Sharing the kinetic energy among the terms of the potential −0.5/r + r^(3/2)

In the continuum in three dimensions, H = −∇² + V(r) (ħ = 1, mass ½), with V(r) = −0.5/r + r^(3/2). Bound the lowest level E for ℓ = 0, ℓ = 4 and ℓ = 6 by splitting H into two one-term problems. Errors, in brackets, are relative to the kinetic energy.

Bounds are rounded outwards (lower ones down, upper ones up), and the scaled levels ε are rounded down. Errors come from the printed numbers.

Give each term a share x of T = −∇². The lowest level of a sum is at least the sum of the lowest levels, which by scaling are 0.25ε/x for −0.5/r and x^(3/7) ε for r^(3/2). Each ε is the level for coefficients of unit size. It depends on λ, where the centrifugal term is (λ² − ¼)/r². For −1/r, ε = −1/(1 + 2λ)². Validated node counts bound ε from below in the other cases. The best shares make ⟨T⟩ equal in the pieces' own ground states. Next, λ²/r² can have its own shares y, so that a piece's kinetic part is proportional to x(−d²/dr² − 1/(4r²)) + yλ²/r², and its own λ is λ√(y/x). The best y make the pieces agree on ⟨1/r²⟩ too. Moments are uncertified, as is a piece's slack, which is its energy in the true state minus its lowest level. Errors are measured from the middle of the true level's interval.

For ℓ = 0, λ = 0.5, and the true level has 2.183422 < E < 2.183423, ⟨T⟩ ≈ 1.33 and ⟨1/r²⟩ ≈ 1.98. With ε = −0.25 and 2.70809, equal shares give −0.125 + 2.012, or E ≥ 1.88 (23%), and ⟨T⟩ ≈ 0.250 and 1.72. Shares 0.216 and 0.784 give −0.2894 + 2.4399, or E ≥ 2.150 (2.5%), with ⟨T⟩ ≈ 1.34 and 1.33, and ⟨1/r²⟩ ≈ 2.68 and 1.84. With both kinds of share:
term | x | y | own λ | ε | level | ⟨1/r²⟩ | share of slack
−0.5/r | 0.13 | 0.343 | 0.81217 | −0.145199 | −0.2792 | 2.02 | 86%
r^(3/2) | 0.87 | 0.657 | 0.43450 | 2.60269 | 2.4519 | 2.01 | 14%
This sums to E ≥ 2.172 (0.86%), so y removes 66% of the error. The radial function exp(−½(r/b)²) has ⟨H⟩ ≈ 1.5/b² − 0.56419/b + 1.27846b^(3/2). At b = 1.07 that is 1.3102 − 0.5273 + 1.4150, so E ≤ 2.198 (1.1%). The radial function exp(−½(r/b)^1.7) has ⟨H⟩ ≈ 1.109878/b² − 0.501232/b + 1.606325b^(3/2). At b = 0.914 that is 1.328565 − 0.548394 + 1.403630, so E ≤ 2.18381 (0.029%).

For ℓ = 4, λ = 4.5, and the true level has 8.263153 < E < 8.263154, ⟨T⟩ ≈ 3.68 and ⟨1/r²⟩ ≈ 0.150. With ε = −0.01 and 8.45069, equal shares give −0.005 + 6.279, or E ≥ 6.27 (54%), and ⟨T⟩ ≈ 0.0100 and 5.38. Shares 0.0261 and 0.9739 give −0.09579 + 8.35545, or E ≥ 8.2596 (0.097%), with ⟨T⟩ ≈ 3.67 and 3.68, and ⟨1/r²⟩ ≈ 0.163 and 0.150. With both kinds of share:
term | x | y | own λ | ε | level | ⟨1/r²⟩
−0.5/r | 0.0085 | 0.0292 | 8.3405 | −0.00319877 | −0.094081 | 0.150
r^(3/2) | 0.9915 | 0.9708 | 4.4528 | 8.38775 | 8.357120 | 0.150
This sums to E ≥ 8.26303 (0.0034%), so y removes 97% of the error. The radial function r⁴ exp(−½(r/b)^1.9) has ⟨H⟩ ≈ 4.7437926/b² − 0.2136093/b + 3.944193b^(3/2). At b = 1.14 that is 3.650194 − 0.187377 + 4.800820, so E ≤ 8.26364 (0.013%).

For ℓ = 6, λ = 6.5, and the true level has 10.8991324 < E < 10.8991325, ⟨T⟩ ≈ 4.78 and ⟨1/r²⟩ ≈ 0.0990. With ε = −1/196 and 11.0528, equal shares give −0.003 + 8.212, or E ≥ 8.20 (56%), and ⟨T⟩ ≈ 0.00510 and 7.04. Shares 0.0163 and 0.9837 give −0.07825 + 10.97523, or E ≥ 10.8969 (0.047%), with ⟨T⟩ ≈ 4.80 and 4.78, and ⟨1/r²⟩ ≈ 0.106 and 0.0989. With both kinds of share:
term | x | y | own λ | ε | level | ⟨1/r²⟩
−0.5/r | 0.0051 | 0.0177 | 12.109 | −0.00157242 | −0.0770794 | 0.0990
r^(3/2) | 0.9949 | 0.9823 | 6.4587 | 11.0002 | 10.9761216 | 0.0990
This sums to E ≥ 10.899042 (0.0019%), so y removes 96% of the error. The radial function r⁶ exp(−½(r/b)^1.9) has ⟨H⟩ ≈ 6.371052/b² − 0.177742/b + 5.057207b^(3/2). At b = 1.15 that is 4.817431 − 0.154558 + 6.236738, so E ≤ 10.89962 (0.010%).